The magnetization curve of the spin-(1, ½) Heisenberg two-leg ladder with single-ion anisotropy

Each cell n ∈ ℤ has spins aₙ and bₙ of lengths 1 and ½ (ħ = 1), and

H = H₀ − h Sᶻ_total, with H₀ = Σₙ [aₙ·aₙ₊₁ + bₙ·bₙ₊₁ − 2 aₙ·bₙ + 0.25 (aᶻₙ)²].

Bound M, the ground state's Sᶻ per cell, for h ≥ 0.

Bounds on energies, M and h are rounded outwards (lower ones down, upper ones up). Widths come from the printed bounds.

Let e(h) be the ground-state energy per cell. At h = 2.4, the translates of

K = 0.5 a₁·a₂ + 0.5 a₂·a₃ + b₁·b₂ − 0.5 a₁·b₁ − 1.5 a₂·b₂ − 0.1 (aᶻ₁)² + 0.45 (aᶻ₂)² − 0.1 (aᶻ₃)² − 0.5 aᶻ₁ − 1.3 aᶻ₂ − 0.6 aᶻ₃ − bᶻ₁ − 1.4 bᶻ₂

add up to H. The lowest sectors of K begin at −3.157 for total Sᶻ = 0 (26 states), −3.460 for 1 (22), −3.6634 for 2 (13) and −3.627 for 3 (5). So e(2.4) ≥ −3.664.

Below, L ≤ e comes in the same way from clusters of up to nine spins, with optimized weights. These are separate certificates, which are not printed, and L(2.4) = −3.582 improves on the bound from K. A matrix-product state with ⟨H₀⟩ ≤ ε and magnetization m (both rounded safely) gives e ≤ U = ε − hm, rounded up. Reversing all spins shows that M ≥ 0 for h > 0. A ground state at h is a trial state at h′, so (h′ − h)M ≤ U(h) − L(h′), and the best h′ on each side gives the last column. A cluster certificate proves M = 1.5 for h > 3.780.

h | ε | m | U | L | proved M
0 | −2.4887 | 0 | −2.4887 | −2.551 | within ±0.20
0.3 | −2.4748 | 0.0905 | −2.5019 | −2.564 | 0 to 0.30
0.6 | −2.4277 | 0.1945 | −2.5444 | −2.607 | 0 to 0.41
0.9 | −2.343 | 0.3072 | −2.6194 | −2.676 | 0.09 to 0.51
1.2 | −2.2178 | 0.4263 | −2.7293 | −2.785 | 0.20 to 0.64
1.5 | −2.0501 | 0.5505 | −2.8758 | −2.924 | 0.33 to 0.75
1.8 | −1.8398 | 0.6779 | −3.06 | −3.109 | 0.45 to 0.87
2.1 | −1.5917 | 0.8051 | −3.2824 | −3.323 | 0.59 to 0.99
2.4 | −1.3149 | 0.9282 | −3.5425 | −3.582 | 0.73 to 1.10
2.7 | −1.0205 | 1.0438 | −3.8387 | −3.873 | 0.85 to 1.19
3 | −0.7205 | 1.1491 | −4.1678 | −4.198 | 0.98 to 1.28
3.3 | −0.4128 | 1.2468 | −4.5272 | −4.549 | 1.09 to 1.37
3.6 | −0.0383 | 1.3552 | −4.917 | −4.937 | 1.22 to 1.45
3.9 | 0.5 | 1.5 | −5.35 | −5.35 | 1.5

The trial magnetization rises at every step of this grid until it saturates.

At h = 1.8, the rows 1.2 and 2.4 give (−2.785 + 3.06)/0.6 ≤ M ≤ (−3.06 + 3.582)/0.6. That interval depends on the cluster (a run of sites in the order a₁, b₁, a₂, …) as follows. The row a₁…a₃ beats the −3.664 of K on the same cluster, because K has simple weights in place of the optimal ones.

best of up to three clusters of each length, by the sum of both L | L(1.2) | L(2.4) | M(1.8) | width, as a part of saturation | time
a₁…b₂ | −3.15 | −3.79 | 0 to 1.22 | 81% | 0.05 s
a₁…a₃ | −2.938 | −3.661 | 0.20 to 1.01 | 54% | 0.1 s
a₁…b₃ | −2.864 | −3.65 | 0.32 to 0.99 | 45% | 0.2 s
a₁…a₄ | −2.822 | −3.604 | 0.39 to 0.91 | 35% | 0.8 s
a₁…b₄ | −2.801 | −3.595 | 0.43 to 0.90 | 31% | 1 s
first table (up to 9 spins) | −2.785 | −3.582 | 0.45 to 0.87 | 28% | 6 s

The rounded table can't prove an exactly flat plateau, but it limits how wide one can be. A state of magnetization M has ⟨H₀⟩ ≥ L + hM for every row of the first table. To be a ground state it must lie at or below every trial energy, which is possible only between the fields listed here for chosen values of M.

M | ⟨H₀⟩ ≥ | lowest h | highest h
0 | −2.551 | 0 | (−2.4277 + 2.551)/0.1945 ≤ 0.64
1/2 | −2.174 | (−2.174 + 2.343)/(0.5 − 0.3072) ≥ 0.87 | (−1.8398 + 2.174)/(0.6779 − 0.5) ≤ 1.88
1 | −1.173 | (−1.173 + 1.5917)/(1 − 0.8051) ≥ 2.14 | (−0.7205 + 1.173)/(1.1491 − 1) ≤ 3.04